The transverse-field Ising model on a pair of 7-rings joined through a linking site, at Γ = 4

With Pauli matrices on 15 sites, H = C − Γ Σ Xᵢ and C = Σ J ZᵢZⱼ over 16 bonds:
J = 1 on 1–2, 1–7, 1–15, 2–3, 3–4, 4–5, 5–6, 6–7, 8–9, 8–14, 8–15, 9–10, 10–11, 11–12, 12–13, 13–14
Bound the lowest energy E₀.

Bounds are rounded outwards (lower ones down, upper ones up), and the values g(b) are rounded down before they are summed. Errors come from the printed bounds.

C is least, −12, in 98 configurations, such as {1,3,5,8,10,12} down, which frustrates 6–7, 13–14. So −12 − 15×4 = −72 ≤ E₀ ≤ −60, the energy with every X = 1. Give each site half of its bonds' energy, of size at most ½Σ|J|. Xᵢ anticommutes with that, so E₀ ≥ −13×√(4² + 1²) − 2×√(4² + 1.5²) ≥ −62.145.

No off-diagonal element is positive, so E₀ ≥ min Hψ/ψ over configurations, for any ψ > 0 (Barta). Take ψ = r^(C/2) with r = 0.886. If flipping site i raises C by 2bᵢ, then Hψ/ψ = Σ g(bᵢ) with g(b) = −b/2 − 4×0.886ᵇ, which is at least −4.283 at b = 3, −4.14 at 2, −4.044 at 1, −4 at 0, −4.015 at −1, −4.096 at −2, −4.252 at −3. The worst configuration at each value of C:
C | configurations | down spins of the worst | Hψ/ψ
−12 | 98 | {1,3,5,8,10,12} | 2g(3) + 9g(2) + 4g(0) ≥ −61.826
−10 | 196 | {2,4,6,8,10,12} | g(3) + 9g(2) + 4g(0) + g(−1) ≥ −61.558
−8 | 1078 | {1,3,5,8,10} | 2g(3) + 7g(2) + 4g(0) + 2g(−2) ≥ −61.738
−6 | 1960 | {1,3,5,10,12} | g(3) + 7g(2) + 5g(0) + g(−2) + g(−3) ≥ −61.611
−4 | 4018 | {1,3,5,8} | 2g(3) + 5g(2) + 4g(0) + 4g(−2) ≥ −61.65
−2 | 6076 | {1,3,5,10} | g(3) + 5g(2) + 5g(0) + 3g(−2) + g(−3) ≥ −61.523
0 | 6006 | {3,5,10,12} | 6g(2) + 4g(0) + 3g(−2) + 2g(−3) ≥ −61.632
2 | 5936 | {1,3,5} | g(3) + 4g(2) + 3g(0) + 6g(−2) + g(−3) ≥ −61.671
4 | 3990 | {2,4,6} | 5g(2) + g(0) + g(−1) + 7g(−2) + g(−3) ≥ −61.639
6 | 2044 | {1,3} | g(3) + 2g(2) + 3g(0) + 8g(−2) + g(−3) ≥ −61.583
8 | 1106 | {3,5} | 3g(2) + 2g(0) + 8g(−2) + 2g(−3) ≥ −61.692
10 | 168 | {1} | g(3) + 3g(0) + 10g(−2) + g(−3) ≥ −61.495
12 | 86 | {3} | g(2) + 2g(0) + 10g(−2) + 2g(−3) ≥ −61.604
14 | 4 | {1…7} | g(0) + g(−1) + 12g(−2) + g(−3) ≥ −61.419
16 | 2 | {} | 13g(−2) + 2g(−3) ≥ −61.752
So Barta's bound is E₀ ≥ −61.826.

The eigenvector certifies −61.00539 ≤ E₀ ≤ −61.00538. It has mean X ≈ 0.98, and weight ≈ 0.013 on the 98 minima of C. Optimized Barta and Rayleigh bounds, with sizes counted after symmetry, and errors from that upper end relative to the 1.00538 that it gains below −60:
  log ψ ∝ C (1 parameter): −61.800 (79%) and −61.0007 (0.47%)
  a weight per bond (5 parameters): −61.784 (77%) and −61.0007 (0.47%)
  + ZᵢZⱼ at distance 2 (11 parameters, 0.4 s): −61.090 (8.4%) and −61.00531 (<0.01%)
  + all ZᵢZⱼ (26 parameters, 1 s): −61.026 (2.1%) and −61.00537 (<0.01%)
  + any function of each bᵢ (27 parameters, 0.7 s): −61.0140 (0.86%) and −61.00538 (<0.01%)
Minimizing ⟨H⟩ subject only to ⟨O†O⟩ ≥ 0 needs no enumeration. It gives −61.0151 (0.97%; 83 moments) with O spanned by 1 and single Paulis, −61.0151 (0.97%; 153 moments) with bond ZZ too and −61.00542 (<0.01%; 807 moments, 0.9 s) with all bond strings.

The two simple lower bounds at other fields, each retuned, with wC shared out among the sites and the rest bounded by C's minimum:
Γ | w | anticommutation ≥ | r | Barta ≥ | E₀ ≤
0.25 | 0.25 | −14.50 | 0.405 | −13.41 | −13.13
1 | 1 | −22.00 | 0.6623 | −20.53 | −19.18
3 | 1 | −47.82 | 0.8526 | −47.35 | −46.34
10 | 1 | −150.88 | 0.9517 | −150.76 | −150.40